Branching on symmetry in a 2-RDM bound: 9 electrons in 7 orbitals of ON···H···H with H1 1.46 Å from N and 0.89 Å from H4

The reacting complex ON···H···H, with H1 1.46 Å from N and 0.89 Å from H4, in a straight line. It lies in the xy plane. Bond lengths in Å: N–O 1.20. We keep 9 electrons in 7 atom-centred combinations of ROHF/6-31G* orbitals of the doublet, and freeze the other 8. They are 1 = sp(N), 2 = p(N), 3 = p(O), 4 = pz(N), 5 = pz(O), 6 = s(H1), 7 = s(H4).

H = Σ h_pq E_pq + ½ Σ (pq|rs)(E_pq E_rs − δ_qr E_ps), where E_pq = a_p†a_q + b_p†b_q, and a and b annihilate up and down electrons. Our bounds are for this finite model, defined by these rounded integrals, with h_pq = h_qp, (pq|rs) = (qp|rs) = (rs|pq) and all others zero. Repulsion integrals under 3 were replaced by their mean field. All energies are in millihartree.
h11 = −4371, h22 = −4201, h33 = −3948, h44 = −4156, h55 = −3951, h66 = −3024, h77 = −2246, h12 = −142, h13 = 19, h16 = −149, h17 = 8, h23 = −156, h26 = −120, h27 = 11, h36 = 19, h37 = −7, h45 = −109, h67 = −267
(11|11) = 797, (11|22) = 698, (11|33) = 329, (11|44) = 687, (11|55) = 332, (11|66) = 373, (11|77) = 222, (22|22) = 767, (22|33) = 388, (22|44) = 678, (22|55) = 383, (22|66) = 375, (22|77) = 219, (33|33) = 813, (33|44) = 382, (33|55) = 732, (33|66) = 241, (33|77) = 170, (44|44) = 745, (44|55) = 394, (44|66) = 342, (44|77) = 210, (55|55) = 816, (55|66) = 237, (55|77) = 168, (66|66) = 835, (66|77) = 454, (77|77) = 756
(12|12) = 119, (14|14) = 118, (16|16) = 4, (23|23) = 5, (24|24) = 39, (26|26) = 9, (35|35) = 41, (45|45) = 6, (67|67) = 11
(11|12) = 14, (11|13) = −3, (11|17) = 14, (11|23) = −13, (11|26) = −16, (11|27) = 7, (11|45) = −20, (11|67) = −10, (22|12) = 24, (22|13) = −3, (22|17) = 11, (22|26) = −22, (22|27) = 8, (22|45) = −9, (22|67) = −11, (33|12) = 3, (33|26) = −7, (33|36) = −3, (33|45) = −10, (33|67) = −3, (44|12) = 17, (44|17) = 11, (44|26) = −21, (44|27) = 7, (44|45) = −9, (44|67) = −8, (55|12) = 3, (55|26) = −7, (55|36) = −3, (55|45) = −11, (55|67) = −3, (66|12) = 70, (66|13) = −7, (66|16) = −21, (66|26) = 25, (66|27) = −3, (66|67) = −10, (77|12) = 28, (77|13) = −3, (77|16) = −16, (77|26) = 4, (77|27) = 8, (77|37) = −3, (77|67) = −9
(12|13) = −10, (12|16) = −5, (12|26) = 12, (12|67) = −4, (14|15) = −10, (14|24) = 6, (23|45) = 4, (24|35) = 4

We want a narrow window on the energy E of the lowest doublet. Does symmetry help more than further positivity conditions? The variational 2-RDM (two-electron reduced density matrix) lower bound, or bootstrap, is a semidefinite program. Its unknowns are the one- and two-body moments (expectation values), and it minimizes ⟨H⟩ under conditions that the true state meets. The moments that it finds, the minimizer, need not be those of any state. They can be taken real, and averaged over spin rotations and the changes of orbitals' signs that leave H unchanged. For an open shell, averaging over rotations makes the program smaller but the bound weaker. We start with the sum rules ⟨N⟩ = 9, ⟨E_pq N⟩ = 9⟨E_pq⟩ and ⟨S²⟩ = ¾, and with ⟨O†O⟩ ≥ 0 for every O that removes two electrons (the P condition), adds two (Q) or moves one (G). Our plan from the start is to branch on a symmetry. In the first step we compare that with some cheap conditions, and then we set a target for the gap. At each later step we try further conditions, going on to larger ones, up to a limit, if none gains much. We shortlist them by their results, and from that list keep the cheapest that meets the target, or else the cheapest that gains at least three quarters as much as the best.

For orbital 1, say, α1 = a1†a1, β1 = b1†b1, α1′ = 1 − α1, n1 = E11, q1 = n1 − 1, S1 is its spin, and s1 projects on single occupation. A configuration lists the number of electrons in each orbital. The upper bound comes from a trial state, here the lowest doublet eigenvector, at −20596.572. Its main configurations, with their weights rounded down, are 2121111 27.9%, 2121102 9.6%, 2120211 9.1%, 2210211 7.6%, 2121120 6.9%, 2211111 5.6%. Numbers are computed in floating point unless they are called proved. Proved bounds are rounded outwards. Unproved energies and gains can be off by 1 in their last digit, as we round them so that they add up. Working uses the printed numbers, an expectation value given without working uses the unrounded moments, and a 0 may be a small number rounded.

Step 1. P, Q and G give −20613.081, which leaves a gap of 16.509. We show a few of the moments, rounded, in units of 10⁻³. We mostly pick ones that differ a lot from the trial state's, or that a test below depends on.
moment | meaning | trial state | minimizer
q2 | excess electrons in p(N) | 255 | 129
q4 | excess electrons in pz(N) | −237 | −79
q5 | excess electrons in pz(O) | 246 | 355
S2·S3 | spin correlation of p(N) and p(O) | −7 | −119
S4·S5 | spin correlation of pz(N) and pz(O) | −465 | −347
E23 | an electron from p(O) to p(N) | 398 | 498
E62 | an electron from p(N) to s(H1) | 305 | 325
Against the trial state, the minimizer changes the terms of H that move no electrons by −26.28. Among the others, it saves most on moving an electron from p(O) to p(N) (−34.15).

To find the numbered tests, we scan thousands of simple inequalities at the minimizer, and pick a few that it breaks, favouring short ones with a large estimated gain.

(1) X = q4 + q5, the electrons in pz(N) and pz(O) less 2, takes integer values, so X² ≥ X.
⟨X⟩ = ⟨q4 + q5⟩ = −79 + 355 = 276
⟨X²⟩ = ⟨2 − s4 − s5 + 2 q4q5⟩ = 2000 − 692 − 565 + 2(−260) = 223
⟨½X(X − 1)⟩ = ½(223) − ½(276) = −26.5, which is impossible. The trial state gives 4.5. Mixing in 26.5/31 ≈ 85% of the trial state would repair it, so alone it can close at most that much of the gap.

Erdahl's T1 condition is ⟨O†O + OO†⟩ ≥ 0 for any sum O of products of three annihilators. The three-body terms cancel. T2 is like T1, but for products of a creator followed by two annihilators. T2′ extends T2 by letting each of its two squares add its own single annihilators, on any of the same orbitals, to O. Braces limit O to some orbitals. Three sets in braces give the orbitals for each of O's three factors. We can ask that a few orbitals have a positive reduced density matrix, with only the electron numbers and spins that the other orbitals can complete. Its higher moments are new unknowns, shared with any other condition on those orbitals.
A condition's cost is its number of Lagrange multipliers: one for an equation or inequality, and r(r + 1)/2 for each spin block with r rows, which makes 3724 for P, Q and G. Its least eigenvalue is that of its matrix at the current minimizer, in the moments' units, with a row for each distinct product of operators. Its gain is the rise in the bound when we add it and solve again. A density matrix has a row for each allowed state. Higher moments are chosen to make the least eigenvalue as large as possible, even where kept conditions share them.
To search for good orbitals for a type of condition, we estimate the gains of many choices, solve with up to three of the most promising, and list the best. Other candidates may just take the orbitals of a numbered test. In all we solve with 12 conditions, and list 6.
condition | cost | least eigenvalue | gain
(1) alone | 1 | – | 0.634
density matrix of {4,5} | 15 | −3.8 | 0.634
T2 on {2,6,7} | 423 | −8.6 | 0.558
T1 on {5,7}{1,2,4}{1,4,5,6} | 823 | −18 | 1.470
density matrix of {2,3,4,5} | 847 | −0.48 | 5.075
T2′ on {2,6,7}†{6,7}{1,2,7} | 981 | −9.0 | 1.194

Now consider symmetry. Every term of H changes the number of electrons in {4,5} by an even amount, so an eigenstate can be taken to have a definite parity there, which is that of the number of singly occupied orbitals.
{4,5} is even in the trial state, which requires −s4 + s5 = 0. The minimizer has ⟨−s4 + s5⟩ = −692 + 565 = −127, which shows that it mixes in the other parity.

We can add the density matrix of such a set with both parities, or branch: solve once with only its even states and once with only its odd ones, and take the lower of the two bounds.
orbitals | both parities | even | odd | gain
{4,5} | −20612.447 | −20608.140 | −20595.350 | 4.941
As planned, we branch on {4,5}, which gains less than the best of the conditions above, even though we put a low cap on their cost. The density matrix with both parities already gives 0.634 of that gain. Adding all of T1 instead would gain 6.100 at a cost of 6958. The odd branch is already above the trial state, so only the even one needs more work, and its gap is 11.568. We set a target of 3. From now on, a density matrix keeps only the states that can occur in that branch.

Step 2. The unit is now 10⁻⁴.
moment | meaning | trial state | minimizer
S2·S3 | spin correlation of p(N) and p(O) | −68 | −263
S2·S4 | spin correlation of p(N) and pz(N) | 329 | 549
S3·S5 | spin correlation of p(O) and pz(O) | 6 | 99
E62 | an electron from p(N) to s(H1) | 3053 | 3251
E23q4 | an electron from p(O) to p(N), times excess electrons in pz(N) | −1294 | −1107

(2) This tests the amplitude for moving an electron from p(O) to p(N) with the T1 operators u = b2a4a5, v = b3a4a5 and w = a2b4a5, writing (u,v) for ⟨u†v + vu†⟩.
(u,u) = ⟨β2α4α5 + β2′α4′α5′⟩ = ⟨1 − β2 − α4 − α5 + β2α4 + β2α5 + α4α5⟩ = 10000 − 6271 − 3915 − 6268 + 2040 + 4238 + 195 = 19
(v,v) = ⟨β3α4α5 + β3′α4′α5′⟩ = ⟨β3′ − β3′α4 − β3′α5 + α4α5⟩ = 1382 − 380 − 1114 + 195 = 83
(w,w) = ⟨α2β4α5 + α2′β4′α5′⟩ = ⟨1 − α2 − β4 − α5 + α2β4 + α2α5 + β4α5⟩ = 10000 − 6271 − 3915 − 6268 + 2040 + 3963 + 3286 = 2835
(u,v) = ⟨−b2†b3 + b2†b3α4 + b2†b3α5⟩ = −2028 + 777 + 1394 = 143
(u,w) = ⟨−a2†b4†b2a4⟩ = 366
(v,w) = ⟨−a2†b4†b3a4⟩ = −80
For O = 6u − 4v − w, (O,O) = 36(19) + 16(83) + 2835 − 48(143) − 12(366) + 8(−80) = −7049, which is impossible. The trial state gives 2129. So alone it can close at most 7049/9178 ≈ 77% of the gap.

(3) Let T = S4 + S5, the spin of pz(N) and pz(O), and R = S − T. They must couple to spin ½, so T·S = ½(S² + T² − R²) is 0 if T² = 0, and otherwise has these ranges: T² = ¾, −¼ to ¾; T² = 2, −½ to 1. So T² − T·S ≥ 0.
⟨T·R⟩ = ⟨S1·S4 + S2·S4 + S3·S4 + S4·S6 + S4·S7 + S1·S5 + S2·S5 + S3·S5 + S5·S6 + S5·S7⟩ = 63 + 549 + (−28) + (−74) + (−5) + (−52) + (−412) + 99 + 66 + 32 = 238
With T·S = T² + T·R, ⟨T² − T·S⟩ = ⟨−T·R⟩ = −238, which is impossible. The trial state gives 40. So alone it can close at most 238/278 ≈ 86% of the gap.

Doublet or quartet limits O to that spin.
We solve with 15 conditions, and list 10.
condition | cost | least eigenvalue | gain
(2) alone | 1 | – | 0.492
(3) alone | 1 | – | 0.585
(3) for every choice of orbitals | 21 | – | 0.585
density matrix of {2,4,5} | 36 | −35 | 1.290
T2′ on {4,5}†{2}{4,5} | 115 | −147 | 0.972
T2 on {4,5}†{2,3}{4,5} | 172 | −202 | 1.396
T1 on {2,3,4,5} | 220 | −219 | 0.997
density matrix of {2,3,4,5} | 247 | −15 | 2.292
quartet T2 on {1,2,6,7} | 300 | −45 | 0.750
density matrices of {1,2,6}, {1,6,7}, {2,4,5} and {2,6,7} | 348 | −35 | 2.146
We keep the density matrix of {2,3,4,5}, and the gap falls to 9.276.

Step 3.
moment | meaning | trial state | minimizer
S2·S6 | spin correlation of p(N) and s(H1) | −660 | −870
S4·S7 | spin correlation of pz(N) and s(H4) | 27 | −28
S5·S7 | spin correlation of pz(O) and s(H4) | −29 | 54
E62 | an electron from p(N) to s(H1) | 3053 | 3239
E41² | a pair from sp(N) to pz(N) | −691 | −957

A triangle inequality says that the probabilities of an occupation pattern on three spin orbitals and of its opposite have a nonnegative sum.
We solve with 20 conditions, and list 10.
condition | cost | least eigenvalue | gain
quartet T2 on {1,2,6,7} | 300 | −26 | 0.355
density matrices of {1,2,6}, {1,6,7}, {2,4,5} and {2,6,7} | 348 | −2.6 | 0.682
density matrices of {1,2,6}, {1,3,6}, {1,6,7} and {2,6,7} | 416 | −2.6 | 0.719
T2 on {1,2,6}†{1,2}{1,3,6} | 681 | −29 | 0.169
all triangle inequalities | 728 | 37 | 0.000
density matrix of {1,2,6,7} | 847 | −1.4 | 1.929
T1 on {1,2,3,6,7} | 875 | −55 | 2.690
T2′ on {3,6}†{2,6,7}{1,2,6,7} | 898 | −57 | 1.336
T2 on {1,2,6,7}†{2,6,7}{1,2,6,7} | 2130 | −35 | 0.729
T2′ on {1,2,3,6}†{1,6,7}{2,6,7} | 2511 | −80 | 2.520
We keep T1 on {1,2,3,6,7}, and the gap falls to 6.586.

Step 4.
moment | meaning | trial state | minimizer
S2·S6 | spin correlation of p(N) and s(H1) | −660 | −761
S4·S7 | spin correlation of pz(N) and s(H4) | 27 | −34
S5·S7 | spin correlation of pz(O) and s(H4) | −29 | 54
E62 | an electron from p(N) to s(H1) | 3053 | 3152
E41² | a pair from sp(N) to pz(N) | −691 | −847
Against the trial state, the minimizer changes the terms of H that move no electrons by −2.75. Among the others, it saves most on moving an electron from p(N) to s(H1) (−3.84), then a pair from sp(N) to pz(N) (−1.84), then an electron from sp(N) to s(H1) (−1.53).

We solve with 16 conditions, and list 7.
condition | cost | least eigenvalue | gain
quartet T2 on {1,2,6,7} | 300 | −9.8 | 0.214
T2′ on {1,4,6}†{1}{2,4,6,7} | 673 | −8.2 | 0.123
density matrix of {1,2,6,7} | 847 | −0.87 | 1.363
density matrices of {1,2,6,7} and {1,4,6,7} | 1550 | −1.2 | 1.988
T1 on {1,2,3,4,6,7} | 2695 | −28 | 0.259
quartet T2 on {1,2,3,4,6,7} | 4095 | −31 | 0.857
T2 on {1,2,4,6,7}†{1,4,5}{4,5,6,7} | 6085 | −16 | 0.360
We keep the density matrices of {1,2,6,7} and {1,4,6,7}, and the gap falls to 4.598.

Step 5.
moment | meaning | trial state | minimizer
S2·S3 | spin correlation of p(N) and p(O) | −68 | −114
S4·S7 | spin correlation of pz(N) and s(H4) | 27 | −18
S5·S7 | spin correlation of pz(O) and s(H4) | −29 | 56
E62 | an electron from p(N) to s(H1) | 3053 | 3128
E41² | a pair from sp(N) to pz(N) | −691 | −798

We solve with 14 conditions, and list 10.
condition | cost | least eigenvalue | gain
density matrix of {1,4,5,6} | 247 | −1.5 | 0.276
density matrix of {1,2,6,7} | 847 | 0 | 0.000
quartet T2 on {1,2,3,4,6,7} | 4095 | −23 | 0.307
T2′ on {1,2,3,4,5,6,7}†{4,5}{1,4,5,6} | 5481 | −33 | 0.162
all of T1 | 6958 | −46 | 0.649
quartet T2 | 10878 | −39 | 0.930
T2′ on {1,2,4,5,6,7}†{4,5,6,7}{1,4,5,6,7} | 14076 | −55 | 0.277
T2′ on {1,2,3,4,5,6,7}†{1,4,5}{1,2,5,6,7} | 22876 | −92 | 1.308
T2 on {1,2,3,4,5,6,7}†{1,4,5,7}{1,2,4,5,6,7} | 30051 | −68 | 0.800
all of T2′ | 74781 | −126 | 4.055
The last addition has cut the gain of the density matrix of {1,2,6,7} from 1.363 to 0.000. We keep all of T2′, and the gap falls to 0.543.

That meets the target. Without branching, the same additions and the density matrix of {4,5} with both parities would leave 0.826. For comparison, the even branch would leave 6.680 with all of T1 at a cost of 6958, or 0.605 with all of T2′ at a cost of 74781.

For the member of the multiplet with Sz = S, which S₊ annihilates, instead of the average over rotations, P, Q and G alone would cost 10675 and leave an energy gap of 8.642.

For the conditions that we kept, the Lagrange multipliers write H as a constant plus terms with nonnegative expectation values (a sum-of-squares certificate, too long to print). Rounding them and the trial state, checking in exact arithmetic and rounding the result outwards proves that the odd branch is at least −20595.351, and that −20597.116 ≤ E ≤ −20596.572.
Evaluating the certificate in the trial state shows where the remaining gap is, rounded so as to add up: 0.012 in Q, 0.014 in G, 0.070 in the density matrix of {2,3,4,5}, 0.006 in T1 on {1,2,3,6,7}, 0.029 in the density matrices of {1,2,6,7} and {1,4,6,7} and 0.412 in all of T2′. The other conditions have under 0.001 each.